Two-orbital bosons with pair exchange on the simple cubic lattice at filling 1

Each site of the infinite simple cubic lattice holds any number of bosons a and b, with n = n_a + n_b. A site has 6 neighbours.
H = −Σ_⟨ij⟩ K_ij + Σ u_i, with K_ij = a_i†a_j + b_i†b_j + h.c. and u = 25n(n − 1) − 5(a†² + b†²)(a² + b²).
Bound e, the lowest energy per site at mean density ⟨n⟩ = 1.

Bounds and percentage ranges are rounded outwards (lower ends down, upper ends up). Gaps and other percentages come from the printed numbers.

Anderson's bound writes H as a sum of overlapping cluster Hamiltonians h, each at least its lowest level. A chemical potential handles the density: replacing u by v = u − 2n shifts e by −2. Each h conserves N = Σ n, so small N can be diagonalized (levels at or near the minimum are rounded down, to certified floors). For the tail of large N, h is bounded by a sum of one-site floors, since ±K_ij ≤ n_i + n_j, and (a†² + b†²)(a² + b²) ≤ n² gives u ≥ −25n + 20n².
A bond has h = −K₁₂ + (1/6)(v₁ + v₂). On |b, b⟩, |a, b⟩, |a, a⟩, |b², 0⟩, |ab, 0⟩, |a², 0⟩ (symmetrized) it is [−2/3, 0, 0, −2, 0, 0; 0, −2/3, 0, 0, −2, 0; 0, 0, −2/3, 0, 0, −2; −2, 0, 0, 6, 0, −5/3; 0, −2, 0, 0, 23/3, 0; 0, 0, −2, −5/3, 0, 6]. For N = 0…2 the lowest levels are 0, −1.333, −1.3683. For whole n the floor is (10/3)n² − 5.5n ≥ 5n − 23/3 on each end, so h ≥ 5N − 46/3, which is at least −0.3334 from N = 3 on. So e ≥ 2 + 3 × (−1.3683) ≥ −2.105.

For the star of bonds around a site, let h be 0.73u − 10.55n at the centre, plus the mean of 0.27u − 1.37n − 3K over its 6 neighbours. For N = 0…10 the lowest levels are 0, −10.693, −11.298, −11.724, −12.09, −12.338, −12.49, −12.4919, −11.753, −10.838, −9.809, and none is below −8.634 from there to N = 15. For whole n the floor is 14.6n² − 31.8n ≥ 3n − 20.2 on the centre and 0.9n² − (139/75)n ≥ 3n − 6.46 on each of 6 tips, so h ≥ 3N − 58.96, which is at least −10.96 from N = 16 on. The stars add up to H with u replaced by u − 11.92n, so e ≥ 11.92 − 12.4919 ≥ −0.572.

Trial states bound e from above. The best Gutzwiller product of one-site states that was found has n = 1. On-site energy 0 and hopping 0 give e ≤ 0.000. Products of clusters of 2 sites, holding 1/6 of the bonds, give −0.066. Those of 3 sites, holding 2/9 of the bonds, give −0.077. A pair gas starts from n = 1 everywhere, each site in its lowest state, with energy 0. Exciting a bond to the normalized first-order correction to its two sites costs Δ = 600/17, with matrix element τ = 1.9403. Let ψ be the square root of a distribution that excites disjoint bonds with weight y² each, y = 0.053. As ψ ≥ 0 and no off-diagonal element of H is positive, other hops can be dropped, and a bond that is excited with probability w adds at most w(Δ − 2τ/y). The monomer–dimer recursion gives w ≥ 0.0027253. With 3 bonds per site that adds at most −0.3100, so e ≤ −0.310.

In the table, a cluster's bonds first have equal weights within a class, each with its share of its ends. Then each u, n and bond gets its own weight. The chemical potential is optimized for every entry. Sectors up to the listed N are certified one by one, on symmetric states, which hold the lowest level by Perron–Frobenius. Gaps from the reweighted bounds to −0.310 are relative to T = 0.599, the size of the retained hopping energy in the pair gas.
clusters | sites | N ≤ | states in the largest sector | e ≥ (equal) | e ≥ (reweighted) | gap | seconds
bonds | 2 | 18 | 670 | −2.105 | −2.105 | 300% | 0.2
pairs of adjacent bonds | 3 | 6 | 246 | −1.377 | −1.270 | 160% | 0.1
4-rings | 4 | 8 | 939 | −1.109 | −1.109 | 133% | 0.1
stars | 7 | 15 | 150658 | −0.664 | −0.572 | 44% | 110

Once averaged over the lattice's symmetries, a state has the same ⟨n⟩, ⟨u⟩ and ⟨K⟩ throughout each class, and reweighting exploits that. The optimum of the equally weighted stars has these uncertified averages:
part | averages | its best share of the class's u or K
α: 1 site of degree 6 | ⟨n⟩ = 1.00, ⟨u⟩ = 1.19 | 0.73
β: 6 sites of degree 1 | ⟨n⟩ = 1.00, ⟨u⟩ = 0.48 | 0.27
6 bonds α–β | ⟨K⟩ = 0.50 | 1.00
After reweighting, ⟨u⟩ = 0.89 on sites and ⟨K⟩ = 0.49 on bonds. Leaving the weights of n or of u unoptimized gives −0.605 or −0.664. With all weights free, also making equivalent sites agree on every P(n) up to n = 4 gives −0.568. At the reweighted optimum (−0.572) the 7-site cluster has N = 7. Thus −0.568 ≤ e ≤ −0.310, and the Gutzwiller bound is too high by 51% to 95% of T.

With the hopping scaled by s, using reweighted 4-rings:
s | e ≥ | Gutzwiller e ≤
1/4 | −0.067 | 0.000
1/2 | −0.269 | 0.000
3/4 | −0.614 | 0.000
5/4 | −1.755 | −0.174
3/2 | −2.539 | −0.676
2 | −4.446 | −2.226
As e is concave in s, the true hopping energy at s = 1 is at least (−4.446 + 0.31)/1 = −4.136 and at most (−0.31 + 0.067)/0.75 = −0.324.